Weighted clusters for the transverse-field Ising antiferromagnet on the triangle-decorated fluorite net, J = (1, 1, 1), h = 0.5

Spins 1/2 with Pauli matrices X, Y, Z sit on the infinite fluorite net with an extra site joined to both ends of every bond. Its 3D cell has eleven sites (A, B1, B2, C1 to C8), and B1(1,0,0) is B1 shifted by (1,0,0) cells. Each cell's 24 bonds form three symmetry classes:
class 1, J₁ = 1: A–B1, A–B1(1,0,0), A–B1(0,1,0), A–B1(0,0,−1), A–B2, A–B2(−1,0,0), A–B2(0,−1,0), A–B2(0,0,1) (original bonds, making a connected net)
class 2, J₂ = 1: A–C1, A–C2, A–C3(0,0,−1), A–C4, A–C5, A–C6, A–C7, A–C8 (making eight-arm stars)
class 3, J₃ = 1: B1–C2(−1,0,0), B1–C3, B1–C5(0,−1,0), B1–C8, B2–C1(1,0,0), B2–C4(0,1,0), B2–C6, B2–C7(0,0,−1) (making four-arm stars)
H = Σ J ZᵢZⱼ − h Σ Xᵢ counts each bond once, with h = 0.5. Bound the ground-state energy per site, e.

Bounds are rounded outwards (lower ones down, upper ones up). Gaps and percentages come from the printed numbers.

Let z₁, z₂, z₃ be the means of ⟨ZZ⟩ over each class and x(A), x(B), x(C) those of ⟨X⟩ over each letter's sites. Then e = (8/11)z₁ + (8/11)z₂ + (8/11)z₃ − (1/22)x(A) − (1/11)x(B) − (4/11)x(C). A site's X term anticommutes with its half of its bonds, of norm 8 at an A site, 4 at a B site and 1 at a C site. Their squares add, so e ≥ −(1/11)√(0.5² + 8²) − (2/11)√(0.5² + 4²) − (8/11)√(0.5² + 1²) ≥ −2.2748.

Any state bounds e from above. These repeat a unit along the given cell vectors, perhaps with commuting or disjoint gates on top, so that interval arithmetic can evaluate them on the infinite lattice.
optimized unit | repeated by | e ≤
eleven unentangled spins | (1,0,0) (0,1,0) (0,0,1) | −1.0980
eleven spins with 24 commuting gates exp(−iθSᶻSᶻ), one a bond, in local axes | (1,0,0) (0,1,0) (0,0,1) | −1.0998
one 11-site cluster | (1,0,0) (0,1,0) (0,0,1) | −1.0989
one 16-site and six 1-site clusters joined by four 4-site gates | (1,0,0) (1,−1,1) (0,1,1) | −1.1011

For Anderson's cluster bound, spread one cell's total couplings, 8 for z₁, 8 for z₂, 8 for z₃, −0.5 for x(A), −1 for x(B) and −4 for x(C), over the matching terms in a cluster, to make an operator W. Averaged over its symmetry copies, ⟨W⟩ = 11e in the ground state, so e ≥ λ/11 for its lowest eigenvalue λ. The weights can be tuned, and other terms added with weights that cancel over equivalent places, since neither changes that average. These are six of 49 clusters tried with tuned weights, each the best trade-off of bound and simplicity in its size range, except IV, picked as a weaker contrast:
I, a class-3 bond with three of its seven neighbours: B1, C2(−1,0,0), A(−1,0,0), C8, A
II, B1 with six of its eight neighbours: B1, A(−1,0,0), A(0,−1,0), A(0,0,1), C3, C2(−1,0,0), C5(0,−1,0)
III, B1 with its eight neighbours: B1, A, A(−1,0,0), A(0,−1,0), A(0,0,1), C3, C8, C2(−1,0,0), C5(0,−1,0)
IV, A with eight of its 16 neighbours: A, B1, C8, B1(1,0,0), B1(0,1,0), B1(0,0,−1), C2, C5, C3(0,0,−1)
V, B1 with its eight neighbours and one further site: B1, A, C8, A(−1,0,0), A(0,−1,0), A(0,0,1), C3, C2(−1,0,0), C5(0,−1,0), B2
VI, a class-1 square with eight of its 36 neighbours: A, B1, A(−1,0,0), B2(−1,0,0), C1, C6(−1,0,0), C8, C2(−1,0,0), C3, C5(0,−1,0), A(0,−1,0), A(0,0,1)

The table has certified lower bounds on e, with the number of free weights in brackets. The gap is from a row's best bound to the best trial state's energy, relative to that energy's magnitude, 1.1011.
cluster | sites | bonds by class | equal weights | tuned weights | added pair terms | added three-site terms | gap | seconds
I | 5 | 2+2+2 | −1.1112 | none free | none free | none free | 0.92% | <0.1
II | 7 | 3+3+3 | −1.1063 | none free | none free | none free | 0.47% | <0.1
III | 9 | 4+4+4 | −1.1043 | none free | none free | none free | 0.29% | <0.1
IV | 9 | 4+4+4 | −1.1104 | none free | none free | none free | 0.84% | <0.1
V | 10 | 5+4+4 | −1.1350 | −1.1042 (7) | −1.1041 (27) | −1.1040 (126) | 0.26% | 27
VI | 12 | 6+6+6 | −1.1080 | −1.1038 (10) | −1.1030 (52) | not run | 0.17% | 6
On VI, tuned weights close 61% of the gap from −1.1080 and added pair terms 12%. The 7 sites of II beat the 9 of IV by 0.0041.

Number the sites of II from 1 to 7. Equal weights put 8/3 for z₁ on 1–2, 1–3, 1–4; 8/3 for z₂ on 2–6, 3–7, 4–5; 8/3 for z₃ on 1–5, 1–6, 1–7; −1/6 for x(A) on 2, 3, 4; −1 for x(B) on 1; −4/3 for x(C) on 5, 6, 7. Interval Cholesky factorization proves W ≥ −12.1683, so e ≥ −1.1063.

The best lower bound is the table's entry for VI with added pair terms, whose certificate isn't printed. So −1.1030 ≤ e ≤ −1.1011.

Retuning cluster V, without added terms, at other values of h gives these bounds, beside some of its uncertified means:
h | e ≥ | x(A) | x(B) | x(C)
0.1 | −0.8013 | 0.14 | 0.07 | 0.99
0.3 | −0.9514 | 0.17 | 0.14 | 0.99
0.7 | −1.2597 | 0.23 | 0.26 | 0.98
0.9 | −1.4179 | 0.27 | 0.32 | 0.98
1.3 | −1.7421 | 0.36 | 0.43 | 0.98
Used as a trial state at another h, the original ground state has energy e + (−(1/11)x(A) − (2/11)x(B) − (8/11)x(C))(h − 0.5), which can't be below that row's bound. Since e ≤ −1.1011, h = 0.9 gives (1/11)x(A) + (2/11)x(B) + (8/11)x(C) ≤ (−1.4179 + 1.1011)/(−0.4) ≤ 0.792 and h = 0.1 gives (1/11)x(A) + (2/11)x(B) + (8/11)x(C) ≥ (−0.8013 + 1.1011)/0.4 ≥ 0.749.